Two strictly correlated electrons in a triple dot

In continuous three-dimensional space, the density ρ is a sum of normalized Gaussians ∝ exp(−a|r − R|²) with centres R on the z axis: weight 0.25 with a = 1 at z = 0, weight 1.5 with a = 2 at z = 1.5 and weight 0.25 with a = 4 at z = 3.5. At distance d the two electrons repel with 1/d. V is the least mean repulsion of any plan, a joint distribution of their positions with density ρ.

Bounds on V are rounded outwards (lower ones down, upper ones up). Percentages come from the printed numbers.

Let s be the distance from the z axis. Each electron has ⟨z⟩ = 1.562, a variance of 1.04 in z, and ⟨s²⟩ = 0.531. The mean d² is at most about 4(1.04 + 0.531), which would need a fixed centre of mass. As 1/d is falling and convex in d², V ≥ 0.398, which misses by 17% of V (in percentages, the best upper bound below stands for V). Independent electrons would repel by 0.889 (uncertified).

Putting them on opposite sides of the axis keeps ρ and maximizes d² = (z − z′)² + (s + s′)², which leaves a transport problem in the half-plane of (z, s). On a mesh, a plan that pairs cells gives an upper bound. A bilinear Kantorovich potential with u(r) + u(r′) ≤ 1/d everywhere gives V ≥ ∫ρu. Both allow for the curvature of 1/d, at most 2/d³, inside the cells, and for the density beyond the mesh.
cells | V ≥ | V ≤ | gap/V | time
18×6 | 0.402 | 0.488 | 18% | 0.2 s
30×10 | 0.4628 | 0.4800 | 3.6% | 0.5 s
48×16 | 0.4731 | 0.4780 | 1.0% | 2 s
72×24 | 0.47547 | 0.47725 | 0.37% | 16 s
108×36 | 0.47624 | 0.47696 | 0.15% | 160 s

Moving the dots, with their shapes fixed (72×24 cells):
centres | V ≥ | V ≤
0, 0.375, 0.875 | 0.5996 | 0.6020
0, 0.75, 1.75 | 0.5566 | 0.5588
0, 2.25, 5.25 | 0.4217 | 0.4235

The rest is uncertified, from the finest mesh. For an electron at a given z, the table has the density per unit length, the mean number to its left, its partner's mean position and distance, u on and off the axis, and half the Hartree potential on the axis, which an independent partner would give. Only the potentials' slopes are comparable.
z | per length | number to the left | partner's z | distance | u, s = 0 | u, s = 0.6 | ½v_H
−0.5 | 0.11 | 0.06 | 1.8 | 2.6 | 0.028 | 0.011 | 0.54
0 | 0.15 | 0.13 | 1.9 | 2.3 | 0.125 | 0.097 | 0.68
0.5 | 0.27 | 0.22 | 2.0 | 2.0 | 0.249 | 0.203 | 0.89
1 | 0.78 | 0.47 | 2.5 | 2.0 | 0.352 | 0.313 | 1.18
1.5 | 1.21 | 1.00 | 2.2 | 2.2 | 0.430 | 0.369 | 1.34
2 | 0.73 | 1.51 | 0.7 | 2.0 | 0.371 | 0.312 | 1.17
2.5 | 0.17 | 1.72 | 0.9 | 2.0 | 0.250 | 0.204 | 0.89
3 | 0.12 | 1.77 | 1.0 | 2.2 | 0.136 | 0.106 | 0.75
3.5 | 0.28 | 1.87 | 1.2 | 2.4 | 0.047 | 0.025 | 0.69

The plan has a correlation coefficient of −0.36 along the axis and −0.78 across it. Its mean d² is 4.720, against the limit of 6.28, and d has mean 2.146 and spread 0.34. With 0.31 electrons below z = 0.75, both lie on one side of it with probability 0.69; the least possible is 0.69, and independence gives 0.74.